Keeping one direction of a positive remainder for a quartic-plus-octic potential in two dimensions

(a) A particle in two dimensions has H = −∇² + V with V = r⁸/4 + r⁴/2 (ħ²/2m = 1). E₀ is its lowest energy with angular momentum ℓ = 1. Compare V with a solvable potential, then improve that bound by the Cauchy–Schwarz inequality.
(b) As in (a), with V = r⁸/4 + 2r⁴.

Bounds are rounded outwards (lower ones down, upper ones up). Percentages come from the rounded numbers as printed.

(a) Writing ψ = re^(iθ)f(r) makes f a radial function in 4 dimensions, with ∇²f = f″ + 3f′/r and weight r³.

With the harmonic potential V₀ = 9r², H₀ has levels eₙ = 3(4n + 4). It has φ = e^(−3r²/2) at energy e₀ = 12 and a gap Δ = 12 above it. The remainder P = V − V₀ + 97/8 is nonnegative,
  V − V₀ + 97/8 = r⁸/4 + r⁴/2 − 9r² + 97/8 = (r² − 2)²(r⁴/4 + r² + 3/2) + 2(r² − 7/4)² ≥ 0
and dropping it gives E₀ ≥ 12 − 97/8 = −1/8.

Keep instead P ≥ |Pφ⟩⟨Pφ|/⟨P⟩ and H₀ ≥ e₀ + Δ(1 − |φ⟩⟨φ|). Their sum exceeds e₀ by at least the lower eigenvalue δ of a 2 × 2 matrix on the span of φ and Pφ, with trace Δ + ⟨P²⟩/⟨P⟩ and determinant Δ⟨P⟩. Averaging over the normalized φ², ⟨rⁿ⁺²⟩/⟨rⁿ⟩ = (n + 4)/6, so ⟨r²⟩ = 2/3, ⟨r⁴⟩ = 2/3, ⟨r⁶⟩ = 8/9, ⟨r⁸⟩ = 40/27, ⟨r¹⁰⟩ = 80/27, ⟨r¹²⟩ = 560/81 and ⟨r¹⁶⟩ = 4480/81. Then
  ⟨P⟩ = ⟨r⁸/4 + r⁴/2 − 9r² + 97/8⟩ = 10/27 + 1/3 − 6 + 97/8 = 1475/216
  ⟨P²⟩ = ⟨r¹⁶/16 + r¹²/4 − 9r¹⁰/2 + 101r⁸/16 − 9r⁶ + 745r⁴/8 − 873r²/4 + 9409/64⟩ = 280/81 + 140/81 − 40/3 + 505/54 − 8 + 745/12 − 291/2 + 9409/64 = 98155/1728
  trace = 12 + (98155/1728)/(1475/216) = 47951/2360 and determinant = 1475/18
so E₀ ≥ −1/8 + δ = −1/8 + 47951/4720 − √((47951/4720)² − 1475/18) > 5.42. From above, φ itself gives E₀ ≤ −1/8 + 1475/216 = 181/27 < 6.71.

Take f = (1 + r²)φ with φ = e^(−3r²/2), so that f′/φ = −3r³ − r. With the same moments,
  norm = ⟨r⁴ + 2r² + 1⟩ = 2/3 + 4/3 + 1 = 3
  kinetic = ⟨9r⁶ + 6r⁴ + r²⟩ = 8 + 4 + 2/3 = 38/3
  potential = ⟨r¹²/4 + r¹⁰/2 + 3r⁸/4 + r⁶ + r⁴/2⟩ = 140/81 + 40/27 + 10/9 + 8/9 + 1/3 = 449/81
and E₀ ≤ (38/3 + 449/81)/3 = 1475/243 < 6.07.

So 5.42 ≤ E₀ ≤ 6.07, a gap of 11% of the height above the bottom of the well. Numerically (uncertified) E₀ ≈ 5.913. On the same scale the lower bounds −0.13 and 5.42 miss it by 102% and 8.3%, and the upper bounds 6.71 and 6.07 by 13% and 2.7%. The projection recovers 92% of what dropping P lost.

(b) With the harmonic potential V₀ = 9r², H₀ has levels eₙ = 3(4n + 4). It has φ = e^(−3r²/2) at energy e₀ = 12 and a gap Δ = 12 above it. The remainder P = V − V₀ + 31/4 is nonnegative,
  V − V₀ + 31/4 = r⁸/4 + 2r⁴ − 9r² + 31/4 = (1/4)(r⁴ − 11/5)² + (31/10)(r² − 45/31)² + 6/775 ≥ 0
and dropping it gives E₀ ≥ 12 − 31/4 = 17/4.

Averaging over the normalized φ², ⟨rⁿ⁺²⟩/⟨rⁿ⟩ = (n + 4)/6, so ⟨r²⟩ = 2/3, ⟨r⁴⟩ = 2/3, ⟨r⁶⟩ = 8/9, ⟨r⁸⟩ = 40/27, ⟨r¹⁰⟩ = 80/27, ⟨r¹²⟩ = 560/81 and ⟨r¹⁶⟩ = 4480/81. Then
  ⟨P⟩ = ⟨r⁸/4 + 2r⁴ − 9r² + 31/4⟩ = 10/27 + 4/3 − 6 + 31/4 = 373/108
  ⟨P²⟩ = ⟨r¹⁶/16 + r¹² − 9r¹⁰/2 + 63r⁸/8 − 36r⁶ + 112r⁴ − 279r²/2 + 961/16⟩ = 280/81 + 560/81 − 40/3 + 35/3 − 32 + 224/3 − 93 + 961/16 = 7963/432
  trace = 12 + (7963/432)/(373/108) = 25867/1492 and determinant = 373/9
so E₀ ≥ 17/4 + δ = 17/4 + 25867/2984 − √((25867/2984)² − 373/9) > 7.11. From above, φ itself gives E₀ ≤ 17/4 + 373/108 = 208/27 < 7.71.

Take f = (1 + 2r²)φ with φ = e^(−2r²), so that f′/φ = −8r³. Averaging over the normalized φ², ⟨rⁿ⁺²⟩/⟨rⁿ⟩ = (n + 4)/8, so ⟨r²⟩ = 1/2, ⟨r⁴⟩ = 3/8, ⟨r⁶⟩ = 3/8, ⟨r⁸⟩ = 15/32, ⟨r¹⁰⟩ = 45/64 and ⟨r¹²⟩ = 315/256. Then
  norm = ⟨4r⁴ + 4r² + 1⟩ = 3/2 + 2 + 1 = 9/2
  kinetic = ⟨64r⁶⟩ = 24
  potential = ⟨r¹² + r¹⁰ + 33r⁸/4 + 8r⁶ + 2r⁴⟩ = 315/256 + 45/64 + 495/128 + 3 + 3/4 = 2445/256
and E₀ ≤ (24 + 2445/256)/(9/2) = 2863/384 < 7.46.

So 7.11 ≤ E₀ ≤ 7.46, a gap of 4.7% of the height above the bottom of the well. Numerically (uncertified) E₀ ≈ 7.405. On the same scale the lower bounds 4.25 and 7.11 miss it by 43% and 4.0%, and the upper bounds 7.71 and 7.46 by 4.1% and 0.74%. The projection recovers 91% of what dropping P lost.